Energy bounds for the spin-½ Heisenberg–Ising chain with nickel-mean bonds

An infinite chain has spins Sₙ of length ½ (ħ = 1). A bond of type A adds Sₙ·Sₙ₊₁ to H, and one of type B adds 0.75 SᶻₙSᶻₙ₊₁. The letters are those of the infinite word that A → ABBB, B → A generates. Bound the ground-state energy per site, e.

Bounds are rounded outwards (lower ones down, upper ones up). Gaps come from the printed bounds.

The word begins ABBBAAAABBBABBBABBBABBBA. The letter counts transform by [[1, 1], [3, 0]], with leading eigenvalue (1 + √13)/2, so A and B have frequencies (−1 + √13)/6 and (7 − √13)/6. Counting longer words in the substituted ones gives theirs likewise. Share each term equally among the windows of three spins that hold it. H is the sum of the windows' operators, so e is at least the mean of their lowest levels.

bonds | frequency | operator | lowest level
AA | (−5 + 2√13)/9 | 0.5 S₁·S₂ + 0.5 S₂·S₃ | −0.5
AB | (7 − √13)/18 | 0.5 S₁·S₂ + 0.375 Sᶻ₂Sᶻ₃ | −(4 + √73)/32 ≈ −0.3920
BA | (7 − √13)/18 | 0.375 Sᶻ₁Sᶻ₂ + 0.5 S₂·S₃ | −(4 + √73)/32 ≈ −0.3920
BB | (7 − √13)/9 | 0.375 Sᶻ₁Sᶻ₂ + 0.375 Sᶻ₂Sᶻ₃ | −0.1875

So e ≥ −0.3415.

On four spins equal shares give −0.3391. Shares may depend on the word, if they still add up along the chain. These optimized and rounded ones do better:

bonds | frequency | operator | lowest level
AAA | (−10 + 4√13)/27 | 0.25 S₁·S₂ + 0.5 S₂·S₃ + 0.25 S₃·S₄ | −0.5
AAB | (−5 + 2√13)/27 | 0.25 S₁·S₂ + 0.75 S₂·S₃ + 0.75 Sᶻ₃Sᶻ₄ | −0.6587
ABB | (7 − √13)/18 | 0 | 0
BAA | (−5 + 2√13)/27 | 0.75 Sᶻ₁Sᶻ₂ + 0.75 S₂·S₃ + 0.25 S₃·S₄ | −0.6587
BAB | (31 − 7√13)/54 | 0.75 Sᶻ₁Sᶻ₂ + S₂·S₃ + 0.75 Sᶻ₃Sᶻ₄ | −0.875
BBA | (7 − √13)/18 | 0 | 0
BBB | (7 − √13)/18 | 0.75 Sᶻ₂Sᶻ₃ | −0.1875

So e ≥ −0.3185.

On five spins equal shares give −0.3277. These optimized and rounded ones do better:

bonds | frequency | operator | lowest level
AAAA | (−5 + 2√13)/27 | 0.25 S₁·S₂ + 0.25 S₂·S₃ + 0.25 S₃·S₄ + 0.25 S₄·S₅ | −0.4820
AAAB | (−5 + 2√13)/27 | 0.25 S₁·S₂ + 0.5 S₂·S₃ + 0.75 S₃·S₄ + 0.75 Sᶻ₄Sᶻ₅ | −0.8693
AABB | (−5 + 2√13)/27 | 0.25 Sᶻ₄Sᶻ₅ | −0.0625
ABBB | (7 − √13)/18 | 0 | 0
BAAA | (−5 + 2√13)/27 | 0.75 Sᶻ₁Sᶻ₂ + 0.75 S₂·S₃ + 0.5 S₃·S₄ + 0.25 S₄·S₅ | −0.8693
BABB | (31 − 7√13)/54 | 0.25 Sᶻ₁Sᶻ₂ + 0.5 S₂·S₃ + 0.5 Sᶻ₃Sᶻ₄ + 0.25 Sᶻ₄Sᶻ₅ | −0.5
BBAA | (−5 + 2√13)/27 | 0.25 Sᶻ₁Sᶻ₂ | −0.0625
BBAB | (31 − 7√13)/54 | 0.25 Sᶻ₁Sᶻ₂ + 0.5 Sᶻ₂Sᶻ₃ + 0.5 S₃·S₄ + 0.25 Sᶻ₄Sᶻ₅ | −0.5
BBBA | (7 − √13)/18 | 0.25 Sᶻ₂Sᶻ₃ | −0.0625

So e ≥ −0.3106.

From above, cut the chain into blocks in symmetrized ground states, so that cut bonds average to zero. For example, open blocks have ground energies −0.750 for A, −0.188 for B, −1.616 for AAA, −1.139 for AAB, −0.972 for ABB, −0.875 for BAB and −0.563 for BBB. Optimized cuts give e ≤ −0.243 for blocks of up to 2 spins, −0.267 for 4, −0.283 for 6, −0.290 for 8, −0.293 for 10, −0.2955 for 12 and −0.2974 for 14. With up to six, the main blocks are BBABB (43% of the spins), BAAAA (18%) and AAAAB (18%). After 8 substitutions A and B become blocks of 1159 and 508 spins that tile the chain with the frequencies of A and B. On them, matrix-product states of bond dimension 16 have energies of at most −354.483 and −154.168, so the mean energy over the mean length gives e ≤ −0.30499.

In the optimized lower bounds below, each window may pass to the next any operator on their common spins, which can beat the shares printed above. A gap is the distance to −0.30499, as a fraction of |e| ≈ 0.30499.

spins | words | equal shares | gap | optimized | gap | time
3 | 4 | −0.3415 | 12% | −0.3415 | 12% | 0.09 s
4 | 7 | −0.3391 | 11% | −0.317 | 3.9% | 0.3 s
5 | 9 | −0.3277 | 7.4% | −0.3094 | 1.4% | 0.5 s
6 | 10 | −0.324 | 6.2% | −0.30519 | 0.066% | 1 s

Hence −0.30519 ≤ e ≤ −0.30499. The lower bound comes from the optimized windows of six spins in this table, by a separate certificate that is not printed.